Covering a molecule with small reduced density matrices: 10 electrons in 8 orbitals of silanol with its O–Si bond stretched to 3.35 Å

Silanol (H₄OSi, SMILES O[SiH3]), with its O–Si bond stretched from 1.63 to 3.35 Å. Bond lengths in Å: O–H3 0.95; Si–H5 1.45. We keep 10 electrons in 8 atom-centred combinations of RHF/cc-pVDZ orbitals, and freeze the other 16. They are 1 = sp(O→H3), 2 = s(H3), 3 = p(O→Si), 4 = p(Si→O), 5 = sp(O), 6 = sp(Si→H5), 7 = s(H5), 8 = pz(O).

H = Σ h_pq E_pq + ½ Σ (pq|rs)(E_pq E_rs − δ_qr E_ps), where E_pq = a_p†a_q + b_p†b_q, and a and b annihilate up and down electrons. Our bounds are for this finite model, defined by these rounded integrals, with h_pq = h_qp, (pq|rs) = (qp|rs) = (rs|pq) and all others zero. Repulsion integrals under 4 were replaced by their mean field. All energies are in millihartree.
h11 = −5653, h22 = −3411, h33 = −4914, h44 = −2170, h55 = −5454, h66 = −2086, h77 = −2118, h88 = −5029, h12 = −408, h13 = −61, h14 = −26, h15 = −313, h16 = 1, h17 = −2, h23 = −56, h24 = −19, h25 = −256, h26 = −2, h34 = −3, h35 = −106, h36 = −2, h37 = 3, h45 = −24, h46 = −169, h47 = 24, h56 = −6, h57 = 2, h67 = −336
(11|11) = 1065, (11|22) = 551, (11|33) = 741, (11|44) = 180, (11|55) = 707, (11|66) = 148, (11|77) = 130, (11|88) = 774, (22|22) = 762, (22|33) = 414, (22|44) = 150, (22|55) = 377, (22|66) = 127, (22|77) = 111, (22|88) = 430, (33|33) = 718, (33|44) = 202, (33|55) = 690, (33|66) = 165, (33|77) = 142, (33|88) = 661, (44|44) = 382, (44|55) = 190, (44|66) = 362, (44|77) = 276, (44|88) = 184, (55|55) = 873, (55|66) = 158, (55|77) = 140, (55|88) = 721, (66|66) = 477, (66|77) = 400, (66|88) = 152, (77|77) = 783, (77|88) = 134, (88|88) = 759
(12|12) = 21, (13|13) = 70, (15|15) = 49, (18|18) = 77, (23|23) = 9, (25|25) = 16, (28|28) = 9, (34|34) = 4, (35|35) = 106, (38|38) = 38, (46|46) = 43, (47|47) = 4, (58|58) = 116, (67|67) = 16
(11|12) = 4, (11|13) = 15, (11|14) = 9, (11|15) = 74, (11|16) = 5, (11|24) = −4, (11|34) = −9, (11|35) = −11, (11|46) = 13, (22|12) = 45, (22|13) = 6, (22|15) = 37, (22|23) = −13, (22|24) = −9, (22|25) = −57, (22|34) = 4, (22|35) = −10, (22|46) = 8, (33|12) = −11, (33|13) = 23, (33|14) = 4, (33|15) = 25, (33|23) = 8, (33|25) = 21, (33|34) = −4, (33|35) = 32, (33|46) = 15, (44|15) = −7, (44|23) = 8, (44|25) = 6, (44|35) = 19, (44|46) = 18, (55|12) = −32, (55|13) = −22, (55|14) = 6, (55|15) = −39, (55|23) = 6, (55|25) = 52, (55|34) = −7, (55|35) = −14, (55|46) = 18, (66|15) = −6, (66|23) = 5, (66|25) = 5, (66|34) = −12, (66|35) = 12, (66|45) = −4, (66|46) = 11, (66|47) = −5, (66|67) = 28, (77|15) = −5, (77|23) = 4, (77|25) = 5, (77|34) = −9, (77|35) = 8, (77|37) = −5, (77|47) = −15, (77|67) = 24, (88|12) = −11, (88|13) = 7, (88|14) = 6, (88|15) = 33, (88|23) = 4, (88|25) = 21, (88|34) = −5, (88|35) = 6, (88|46) = 15
(12|15) = 8, (12|25) = −8, (13|15) = −4, (13|23) = 5, (13|35) = 43, (15|23) = −4, (15|25) = −16, (15|35) = −20, (18|28) = 6, (18|38) = 9, (18|58) = 52, (23|35) = 11, (25|35) = 4, (28|58) = 10, (34|46) = 4, (35|45) = −4, (36|46) = −5, (38|58) = 13

We want to raise a lower bound on the energy E of the lowest singlet by treating small clusters of orbitals exactly. Which clusters should they be, and how much does it matter that they agree where they overlap? The variational 2-RDM (two-electron reduced density matrix) lower bound, or bootstrap, is a semidefinite program. Its unknowns are the one- and two-body moments (expectation values), and it minimizes ⟨H⟩ under conditions that the true state meets. The moments that it finds, the minimizer, need not be those of any state. They can be taken real, and averaged over spin rotations and the changes of orbitals' signs that leave H unchanged. We start with the sum rules ⟨N⟩ = 10, ⟨E_pq N⟩ = 10⟨E_pq⟩ and ⟨S²⟩ = 0, and with ⟨O†O⟩ ≥ 0 for every O that removes two electrons (the P condition), adds two (Q) or moves one (G). At each step we try several further conditions, and keep the cheapest that gains at least nine tenths as much as the best.

For orbital 1, say, α1 = a1†a1, β1 = b1†b1, α1′ = 1 − α1, n1 = E11, m1 = 2 − n1, q1 = n1 − 1, S1 is its spin, and z1 and s1 project on zero and single occupation. A configuration lists the number of electrons in each orbital. The upper bound comes from a trial state, here the lowest singlet eigenvector, at −25520.382. Its main configurations, with their weights rounded down, are 11112112 24.0%, 20112112 20.4%, 11112022 10.3%, 20112022 8.8%, 11112202 6.6%, 20112202 5.6%. Numbers are computed in floating point unless they are called proved. Proved bounds are rounded outwards. Unproved energies and gains can be off by 1 in their last digit, as we round them so that they add up. Working uses the printed numbers, an expectation value given without working uses the unrounded moments, and a 0 may be a small number rounded.

Step 1. P, Q and G give −25526.212, which leaves a gap of 5.830. We show a few of the moments, rounded, in units of 10⁻⁴. We mostly pick ones that differ a lot from the trial state's, or that a test below depends on.
moment | meaning | trial state | minimizer
q3 | excess electrons in p(O→Si) | 1499 | 1752
s6 | sp(Si→H5) singly occupied | 5837 | 5930
s7 | s(H5) singly occupied | 5858 | 5964
z8 | pz(O) empty | 3 | 9
S4·S6 | spin correlation of p(Si→O) and sp(Si→H5) | 156 | 244
S4·S8 | spin correlation of p(Si→O) and pz(O) | 0 | −21
E43 | an electron from p(O→Si) to p(Si→O) | 6398 | 6446
Against the trial state, the minimizer changes the terms of H that move no electrons by −6.21. Among the others, it saves most on moving an electron from p(O→Si) to p(Si→O) (−1.18), then an electron from sp(O) to sp(O→H3) (−1.09), then a pair from pz(O) to sp(O→H3) (−0.58).

Erdahl's T1 condition is ⟨O†O + OO†⟩ ≥ 0 for any sum O of products of three annihilators. The three-body terms cancel. T2 is like T1, but for products of a creator followed by two annihilators. The negative eigenvalues of the whole T1 matrix, over spin orbitals, add up to −1871 in those units, with most weight on products of the orbitals 467 (17%), 123 (15%), 367 (9%) and 124 (9%). Those of T2 add up to −6647, led by 3†67 (5%), 4†12 (4%), 4†67 (3%) and 3†12 (3%).

To find the numbered tests, we scan thousands of simple inequalities at the minimizer, and pick a few that it breaks, favouring short ones with a large estimated gain.

(1) X = α4 + α6 + β6 + α7 + β7 − 2 takes integer values, so X(X − 1) ≥ 0.
⟨½X(X − 1)⟩ = ⟨3 − 2 α4 − 2 α6 − 2 β6 − 2 α7 − 2 β7 + α4α6 + α4β6 + α4α7 + α4β7 + α6β6 + α6α7 + β6α7 + α6β7 + β6β7 + α7β7⟩ = 30000 − 2(4132) − 2(4605) − 2(4605) − 2(5428) − 2(5428) + 1927 + 1764 + 2171 + 2338 + 1640 + 49 + 2991 + 2991 + 49 + 2446 = −30, which is impossible. The trial state gives 3.7.

(2) The spin of p(Si→O) can couple to pz(O) only while that holds one electron, and S4·S8 is −¾ in a singlet and ¼ in a triplet. So S4·S8 ≥ −¾ s8.
⟨¾ s8 + S4·S8⟩ = ¾(15) + (−21) = −9.75, which is impossible. The trial state gives 0.

We can ask that a few orbitals have a positive reduced density matrix, with only the electron numbers and spins that the other orbitals can complete. Its higher moments are new unknowns, shared with any other condition on those orbitals.
A condition's cost is its number of Lagrange multipliers: one for an equation or inequality, and r(r + 1)/2 for each spin block with r rows, which makes 6304 for P, Q and G. Its least eigenvalue is that of its matrix at the current minimizer, in the moments' units, with a row for each distinct product of operators. Its gain is the rise in the bound when we add it and solve again. A density matrix has a row for each allowed state. Higher moments are chosen to make the least eigenvalue as large as possible, even where kept conditions share them.
We rank the small sets of orbitals by an estimate of their gain, and try the leading ones and a few others. Once we have kept two sets of four orbitals, we rank only sets of three, and try a set of four only if a test points to it or it was a runner-up in the last step.
condition | cost | least eigenvalue | gain
density matrix of {4,8} | 15 | −1.6 | 0.044
density matrix of {1,2,4} | 105 | −1.8 | 0.574
density matrix of {2,3,8} | 105 | −0.10 | 0.110
density matrix of {3,6,7} | 105 | −2.7 | 1.265
density matrix of {4,6,7} | 105 | −2.1 | 2.479
density matrix of {1,2,3,4} | 902 | −2.4 | 2.853
density matrix of {3,4,6,7} | 902 | −2.5 | 2.996
We keep the density matrix of {3,4,6,7}, and the gap falls to 2.834.

T2′ extends T2 by letting each of its two squares add its own single annihilators, on any of the same orbitals, to O. Braces limit O to some orbitals. Doublet or quartet limits O to that spin. An independent density matrix keeps its higher moments to itself, which matters only if it has two or more orbitals in common with another. Three-positivity is ⟨O†O⟩ ≥ 0 for every O with terms of degree one and three, with the three-body moments as new unknowns.
How much of that density matrix was needed? Each of these follows from it, and is tried in its place.
condition | cost | least eigenvalue | gain | part of its gain
T1 on {3,4,6,7} | 220 | −83 | 2.848 | 95%
quartet T2 on {3,4,6,7} | 300 | −90 | 2.751 | 92%
density matrices of {3,4,6}, {3,4,7}, {3,6,7} and {4,6,7} | 420 | −2.7 | 2.585 | 86%
independent density matrices of {3,4,6}, {3,4,7}, {3,6,7} and {4,6,7} | 420 | – | 2.551 | 85%
T2′ on {3,4,6,7} | 2928 | −115 | 2.908 | 97%
T1 on {3,4,6,7} plus T2′ on {3,4,6,7} | 3148 | – | 2.978 | 99%
three-positivity on {3,4,6,7} | 5732 | −75 | 2.992 | over 99%

Step 2.
moment | meaning | trial state | minimizer
S1·S2 | spin correlation of sp(O→H3) and s(H3) | −3825 | −3863
S1·S3 | spin correlation of sp(O→H3) and p(O→Si) | 161 | 282
S1·S4 | spin correlation of sp(O→H3) and p(Si→O) | −178 | −295
E25 | an electron from sp(O) to s(H3) | 59 | 69
E18² | a pair from pz(O) to sp(O→H3) | −75 | −147

(3) This tests the amplitude for moving an electron from s(H3) to p(Si→O) with the T2 operators u = a3†a1a2, v = a3†a1a4 and w = b3†b1a2, writing (u,v) for ⟨u†v + vu†⟩.
(u,u) = ⟨α1α2α3′ + α1′α2′α3⟩ = ⟨α3 + α1α2 − α1α3 − α2α3⟩ = 5759 + 22 − 3909 − 1855 = 17
(v,v) = ⟨α1α3′α4 + α1′α3α4′⟩ = ⟨α3 − α1α3 + α1α4 − α3α4⟩ = 5759 − 3909 + 2817 − 68 = 4599
(w,w) = ⟨β1α2β3′ + β1′α2′β3⟩ = ⟨β3 + β1α2 − β1β3 − α2β3⟩ = 5759 + 2597 − 3909 − 2050 = 2397
(u,v) = ⟨a4†a2α1 − a4†a2α3⟩ = 142 − (−69) = 211
(u,w) = ⟨a1†b3†b1a3⟩ = −188
(v,w) = 0
For O = 18u − v + w, (O,O) = 324(17) + 4599 + 2397 − 36(211) + 36(−188) − 2(0) = −1860, which is impossible. The trial state gives 3264.

condition | cost | least eigenvalue | gain if independent | gain
density matrix of {1,2,3} | 105 | −2.4 | – | 0.772
density matrix of {1,2,4} | 105 | −1.4 | – | 0.524
density matrix of {3,5,6} | 105 | 0.09 | 0.000 | 0.000
density matrix of {4,6,8} | 105 | −0.18 | 0.010 | 0.010
density matrix of {1,2,3,4} | 902 | −1.0 | 1.269 | 1.301
density matrix of {1,2,3,5} | 902 | −0.75 | – | 1.413
density matrix of {1,2,4,5} | 902 | −0.48 | – | 0.969
We keep the density matrix of {1,2,3,5}, and the gap falls to 1.421.

Step 3. The unit is now 10⁻⁵.
moment | meaning | trial state | minimizer
m8 | holes in pz(O) | 51 | 261
S4·S7 | spin correlation of p(Si→O) and s(H5) | −1670 | −1827
S4·S8 | spin correlation of p(Si→O) and pz(O) | 0 | −169
E42 | an electron from s(H3) to p(Si→O) | 1276 | 1753
E43 | an electron from p(O→Si) to p(Si→O) | 63975 | 64149

The negative eigenvalues of T1 add up to −8274, led by 467 (7%), 367 (5%), 123 (5%) and 124 (5%). Those of T2 add up to −40242, led by 4†23 (3%), 3†14 (3%), 4†12 (2%) and 2†12 (2%).

(4) X = α4 + α6 + α7 + β8′ − α8′ − 1 takes integer values, so X(X − 1) ≥ 0.
⟨½X(X − 1)⟩ = ⟨1 − α4 − α6 − α7 + 2 α8′ − β8′ + α4α6 + α4α7 − α4α8′ + α4β8′ + α6α7 − α6α8′ + α6β8′ − α7α8′ + α7β8′ − α8′β8′⟩ = 100000 − 42391 − 45978 − 54429 + 2(130) − 130 + 19696 + 22561 − 126 + 14 + 541 − 56 + 56 − 64 + 68 − 55 = −33, which is impossible. The trial state gives 1.4.

condition | cost | least eigenvalue | gain if independent | gain
density matrix of {2,4,8} | 105 | −2.5 | – | 0.023
density matrix of {4,6,8} | 105 | −2.4 | 0.019 | 0.019
density matrix of {4,7,8} | 105 | −2.4 | 0.019 | 0.019
density matrix of {1,2,3,4} | 902 | −6.6 | 0.422 | 0.530
density matrix of {4,6,7,8} | 902 | −0.83 | 0.074 | 0.075
We keep the density matrix of {1,2,3,4}, and the gap falls to 0.891.

Step 4. The unit is now 10⁻⁴.
moment | meaning | trial state | minimizer
m8 | holes in pz(O) | 5 | 25
q3m8 | excess electrons in p(O→Si) times holes in pz(O) | 2 | 23
S4·S8 | spin correlation of p(Si→O) and pz(O) | 0 | −13
E25 | an electron from sp(O) to s(H3) | 59 | 70
E64 | an electron from p(Si→O) to sp(Si→H5) | 916 | 927
Against the trial state, the minimizer changes the terms of H that move no electrons by −0.32. Among the others, it saves most on moving an electron from sp(O) to s(H3) (−0.40), then an electron from p(Si→O) to sp(Si→H5) (−0.21), then an electron from sp(O→H3) to sp(Si→H5) (−0.16).

condition | cost | least eigenvalue | gain if independent | gain
density matrix of {1,4,8} | 105 | −0.12 | 0.005 | 0.006
density matrix of {1,6,8} | 105 | 0.02 | – | 0.000
density matrix of {2,4,8} | 105 | −0.10 | 0.003 | 0.004
density matrix of {3,4,8} | 105 | −0.11 | 0.007 | 0.007
density matrix of {4,7,8} | 105 | −0.10 | 0.003 | 0.003
density matrix of {4,6,7,8} | 902 | −0.05 | 0.058 | 0.058
We keep the density matrix of {4,6,7,8}, and the gap falls to 0.833.

In one more step we solve with 5 conditions, but the one that we would keep narrows the gap by under 1%. We stop without it.

These four additions cost 3608. Leaving out each addition in turn would lose 0.275, 0.657, 0.513 and 0.058. For comparison, P, Q and G would leave 1.525 with all of T1 at a cost of 15792, or 0.099 with all of T2′ at a cost of 164856.

For the conditions that we kept, the Lagrange multipliers write H as a constant plus terms with nonnegative expectation values (a sum-of-squares certificate, too long to print). Rounding them and the trial state, checking in exact arithmetic and rounding the result outwards proves −25521.216 ≤ E ≤ −25520.381.
Evaluating the certificate in the trial state shows where the remaining gap is, rounded so as to add up: 0.060 in P, 0.156 in Q, 0.420 in G, 0.067 in the density matrix of {3,4,6,7}, 0.036 in the density matrix of {1,2,3,5}, 0.086 in the density matrix of {1,2,3,4} and 0.008 in the density matrix of {4,6,7,8}.